Ground-state bootstrap of three planar rotors with cosine coupling

The angles φⱼ have period 2π, and nⱼ = −i ∂/∂φⱼ has no cut-off. H = n₁² + n₂² + n₃² + V, with
  V = 2 cos 2φ₁ − cos(φ₁ + φ₃) + cos(φ₁ − φ₂) + 2 cos 2φ₂ + 4 cos(φ₂ − φ₃) + 2 cos 2φ₃.
Bound the ground energy E₀ on both sides.

Bounds are rounded outwards (lower ones down, upper ones up). Gaps and growth factors come from the printed numbers.

The ground state is invariant under (φ₁, φ₂, φ₃) → (−φ₁, −φ₂, −φ₃), (φ₁, φ₂, φ₃) → (φ₁ + π, φ₂ + π, φ₃ + π) and (φ₂, φ₃) → (−φ₃ + π, −φ₂ + π). For an angle θ, write i[H, θ] = 2κm with [θ, m] = i, and V′ = i[m, V]. The stationarity of m sin tθ is the recursion 2κt⟨m cos tθ m⟩ = ⟨V′ sin tθ⟩ − ½κt³⟨cos tθ⟩. For instance, at t = 1:
  θ = 2φ₁: κ = 4, m = 0.5n₁, V′ = −2 sin 2φ₁ + 0.5 sin(φ₁ + φ₃) − 0.5 sin(φ₁ − φ₂)
    ⟨m cos θ m⟩ = (−4 − 8⟨cos 2φ₁⟩ − ⟨cos(φ₁ + φ₂)⟩ + ⟨cos(φ₁ − φ₃)⟩ + 4⟨cos 4φ₁⟩ − ⟨cos(3φ₁ + φ₃)⟩ + ⟨cos(3φ₁ − φ₂)⟩)/32
  θ = φ₁ + φ₃: κ = 2, m = 0.5n₁ + 0.5n₃, V′ = −2 sin 2φ₁ + sin(φ₁ + φ₃) − 0.5 sin(φ₁ − φ₂) + 2 sin(φ₂ − φ₃) − 2 sin 2φ₃
    ⟨m cos θ m⟩ = (2 − 4⟨cos(φ₁ + φ₂)⟩ − 4⟨cos(φ₁ + φ₃)⟩ − 8⟨cos(φ₁ − φ₃)⟩ − ⟨cos(φ₂ + φ₃)⟩ + 4⟨cos(3φ₁ + φ₃)⟩ − 2⟨cos(2φ₁ + 2φ₃)⟩ + ⟨cos(2φ₁ − φ₂ + φ₃)⟩ + 4⟨cos(φ₁ + 3φ₃)⟩ + 4⟨cos(φ₁ − φ₂ + 2φ₃)⟩)/16
  θ = 2φ₂: κ = 4, m = 0.5n₂, V′ = 0.5 sin(φ₁ − φ₂) − 2 sin 2φ₂ − 2 sin(φ₂ − φ₃)
    ⟨m cos θ m⟩ = (−4 − ⟨cos(φ₁ + φ₂)⟩ − 8⟨cos 2φ₂⟩ − 4⟨cos(φ₂ + φ₃)⟩ + ⟨cos(φ₁ − 3φ₂)⟩ + 4⟨cos 4φ₂⟩ + 4⟨cos(3φ₂ − φ₃)⟩)/32

For a real periodic F, H is the local energy ε = (H exp F)/exp F plus a positive form in the operators ∂ⱼ − ∂ⱼF. Take
  F = −0.35 cos 2φ₁ + 0.16 cos(φ₁ + φ₃) − 0.16 cos(φ₁ − φ₂) − 0.37 cos 2φ₂ − 0.51 cos(φ₂ − φ₃) − 0.37 cos 2φ₃
  ∂₁F = 0.7 sin 2φ₁ − 0.16 sin(φ₁ + φ₃) + 0.16 sin(φ₁ − φ₂)
  ∂₂F = −0.16 sin(φ₁ − φ₂) + 0.74 sin 2φ₂ + 0.51 sin(φ₂ − φ₃)
  ∂₃F = −0.16 sin(φ₁ + φ₃) − 0.51 sin(φ₂ − φ₃) + 0.74 sin 2φ₃
  ε = −1.1039 + 0.6 cos 2φ₁ − 0.1488 cos(φ₁ + φ₂) − 0.68 cos(φ₁ + φ₃) + 0.1488 cos(φ₁ − φ₃) + 0.68 cos(φ₁ − φ₂) + 0.52 cos 2φ₂ − 0.7292 cos(φ₂ + φ₃) + 2.98 cos(φ₂ − φ₃) + 0.52 cos 2φ₃ + 0.245 cos 4φ₁ − 0.112 cos(3φ₁ + φ₃) + 0.112 cos(3φ₁ − φ₂) + 0.0256 cos(2φ₁ + 2φ₃) − 0.0256 cos(2φ₁ − φ₂ + φ₃) + 0.0256 cos(2φ₁ − 2φ₂) − 0.1184 cos(φ₁ + 3φ₃) − 0.0816 cos(φ₁ − φ₂ + 2φ₃) + 0.0816 cos(φ₁ − 2φ₂ + φ₃) + 0.1184 cos(φ₁ − 3φ₂) + 0.2738 cos 4φ₂ + 0.3774 cos(3φ₂ − φ₃) + 0.2601 cos(2φ₂ − 2φ₃) + 0.3774 cos(φ₂ − 3φ₃) + 0.2738 cos 4φ₃
A sum of squares proves ε ≥ −5.13, so E₀ ≥ −5.13.

At level L, an operator O combines products of up to L of V's exponentials, and of up to L − 1 with one nⱼ. Every state has ⟨O†O⟩ ≥ 0, and the ground state is stationary and has ⟨O†[H, O]⟩ ≥ 0 too. The least and greatest ⟨H⟩ that they allow bound E₀, by exactly checked semidefinite duals. The gap is from the lower bound to the best trial energy, relative to the energy gained from V, −E₀ ≈ 4.15.

L | operators | lower, from ⟨O†O⟩ alone | lower | upper | gap | seconds
1 | 16 | −4.80 | −4.59 | none | 0.11 | 0.2
2 | 100 | −4.194 | −4.159 | −0.95 | 0.0027 | 12

Trial states give E₀ ≤ −4.01 (a product state) and E₀ ≤ −4.148 (all |nⱼ| ≤ 9). With constraints left out at level 2:

restriction | lower | distance from the best trial energy grows by
only multiples of one term's angle | −4.194 | ×4.2
⟨O†[H, O]⟩ ≥ 0 only at level 1, stationarity kept | −4.188 | ×3.6
no new operator uses φ₂ − φ₃ | −4.187 | ×3.5

The constraints bound other means too. The last two columns are uncertified.

mean of | certified at level 2, with ⟨H⟩ ≤ the trial energy | an optimum of ⟨O†O⟩ ≥ 0 at level 1 | product state
cos(φ₁ − φ₂) | [−0.048, −0.029] | −0.048 | 0 within 10⁻⁴
cos(φ₂ − φ₃) | [−0.808, −0.792] | −0.80 | −0.77
cos 2φ₁ | [−0.441, −0.381] | −0.51 | −0.42
cos 2φ₂ | [−0.581, −0.552] | −0.58 | −0.61

Second-order perturbation theory gives −6.00, which is provably too low. The harmonic approximation min V + ½Σω, with min V ≈ −10 and ω ≈ 3.61, 4.32, 5.68, gives −3.195, which is provably too high.